A sum of squares for three coupled anharmonic coordinates

(a) A particle in three dimensions has H = −∇² + V with V = 2x⁴ − x²z² + y⁴/4 + 9y²z² + z⁴ (ħ²/2m = 1). E₀ is its lowest energy. Enclose E₀ between a sum of squares and a Gaussian.
(b) As in (a), with V = 2x⁴ − x²z² + 4y⁴ + 9y²z² + z⁴.
(c) As in (a), with V = 2x⁴ − x²z² + 9y⁴ + 9y²z² + z⁴.

Bounds are rounded outwards (lower ones down, upper ones up). Gaps and percentages come from the rounded numbers as printed.

(a) For any real vector field W, H = ΣAᵢ†Aᵢ + U with Aᵢ = ∂ᵢ + Wᵢ and U = V + div W − |W|². So E₀ ≥ min U.

W = (x, y, z) has div W = 3 and |W|² = x² + y² + z², so
  U = 2x⁴ − x²z² + y⁴/4 + 9y²z² + z⁴ − x² − y² − z² + 3
    = 2(x² − z²/4 − 1/4)² + (1/4)(y² + z² − 2)² + (5/8)(z² − 1/5)² + 17y²z²/2 + 37/20
and E₀ ≥ 37/20 = 1.85.

W = (x, 3y/4, z) has div W = 11/4 and |W|² = x² + 9y²/16 + z², so
  U = 2x⁴ − x²z² + y⁴/4 + 9y²z² + z⁴ − x² − 9y²/16 − z² + 11/4
    = 2(x² − z²/4 − 1/4)² + (1/4)(y² + z² − 9/8)² + (5/8)(z² − 11/20)² + 17y²z²/2 + 2713/1280
and E₀ ≥ 2713/1280 > 2.11.

Upper bound. Let ψ² be Gaussian with variances (α, β, δ) and mean 0, so that its kinetic energy is 1/(4α) + 1/(4β) + 1/(4δ). Here ⟨V⟩ = 6α² − αδ + 3β²/4 + 9βδ + 3δ². With α = 1/4, β = 1/4 and δ = 1/4, E₀ ≤ (1 + 1 + 1) + (3/8 − 1/16 + 3/64 + 9/16 + 3/16) = 263/64 < 4.11.

So 2.11 ≤ E₀ ≤ 4.11, a gap of 51% of the zero-point energy. Numerically (uncertified) E₀ ≈ 3.927. On the same scale the lower bounds 1.85 and 2.11 miss it by 53% and 46%, and the upper by 4.7%.

(b) W = (x, y, z) has div W = 3 and |W|² = x² + y² + z², so
  U = 2x⁴ − x²z² + 4y⁴ + 9y²z² + z⁴ − x² − y² − z² + 3
    = 2(x² − y²/4 − z²/4 − 1/4)² + (31/8)(y² + 7z²/31 − 5/31)² + (21/31)(z² − 5/7)² + x²y² + 7y²z² + 17/7
and E₀ ≥ 17/7 > 2.42.

W = (x, 2y, 5z/4) has div W = 17/4 and |W|² = x² + 4y² + 25z²/16, so
  U = 2x⁴ − x²z² + 4y⁴ + 9y²z² + z⁴ − x² − 4y² − 25z²/16 + 17/4
    = 2(x² − z²/4 − 1/4)² + 4(y² + 3z²/8 − 1/2)² + (5/16)(z² − 1/2)² + 6y²z² + 195/64
and E₀ ≥ 195/64 > 3.04.

Upper bound. Here ⟨V⟩ = 6α² − αδ + 12β² + 9βδ + 3δ². With α = 3/10, β = 1/5 and δ = 3/10, E₀ ≤ (5/6 + 5/4 + 5/6) + (27/50 − 9/100 + 12/25 + 27/50 + 27/100) = 1397/300 < 4.66.

So 3.04 ≤ E₀ ≤ 4.66, a gap of 36% of the zero-point energy. Numerically (uncertified) E₀ ≈ 4.547. On the same scale the lower bounds 2.42 and 3.04 miss it by 47% and 33%, and the upper by 2.5%.

(c) W = (x, y, z) has div W = 3 and |W|² = x² + y² + z², so
  U = 2x⁴ − x²z² + 9y⁴ + 9y²z² + z⁴ − x² − y² − z² + 3
    = 2(x² − z²/4 − 1/4)² + 9(y² + z²/6 − 1/9)² + (5/8)(z² − 11/15)² + 6y²z² + y² + 437/180
and E₀ ≥ 437/180 > 2.42.

W = (4x/3, 8y/3, 4z/3) has div W = 16/3 and |W|² = 16x²/9 + 64y²/9 + 16z²/9, so
  U = 2x⁴ − x²z² + 9y⁴ + 9y²z² + z⁴ − 16x²/9 − 64y²/9 − 16z²/9 + 16/3
    = 2(x² − z²/4 − 4/9)² + 9(y² + 11z²/36 − 32/81)² + (5/144)(z² − 32/45)² + 7y²z²/2 + 1424/405
and E₀ ≥ 1424/405 > 3.51.

Upper bound. Here ⟨V⟩ = 6α² − αδ + 27β² + 9βδ + 3δ². With α = 1/4, β = 1/6 and δ = 1/3, E₀ ≤ (1 + 3/2 + 3/4) + (3/8 − 1/12 + 3/4 + 1/2 + 1/3) = 41/8 < 5.13.

So 3.51 ≤ E₀ ≤ 5.13, a gap of 33% of the zero-point energy. Numerically (uncertified) E₀ ≈ 4.966. On the same scale the lower bounds 2.42 and 3.51 miss it by 51% and 29%, and the upper by 3.3%.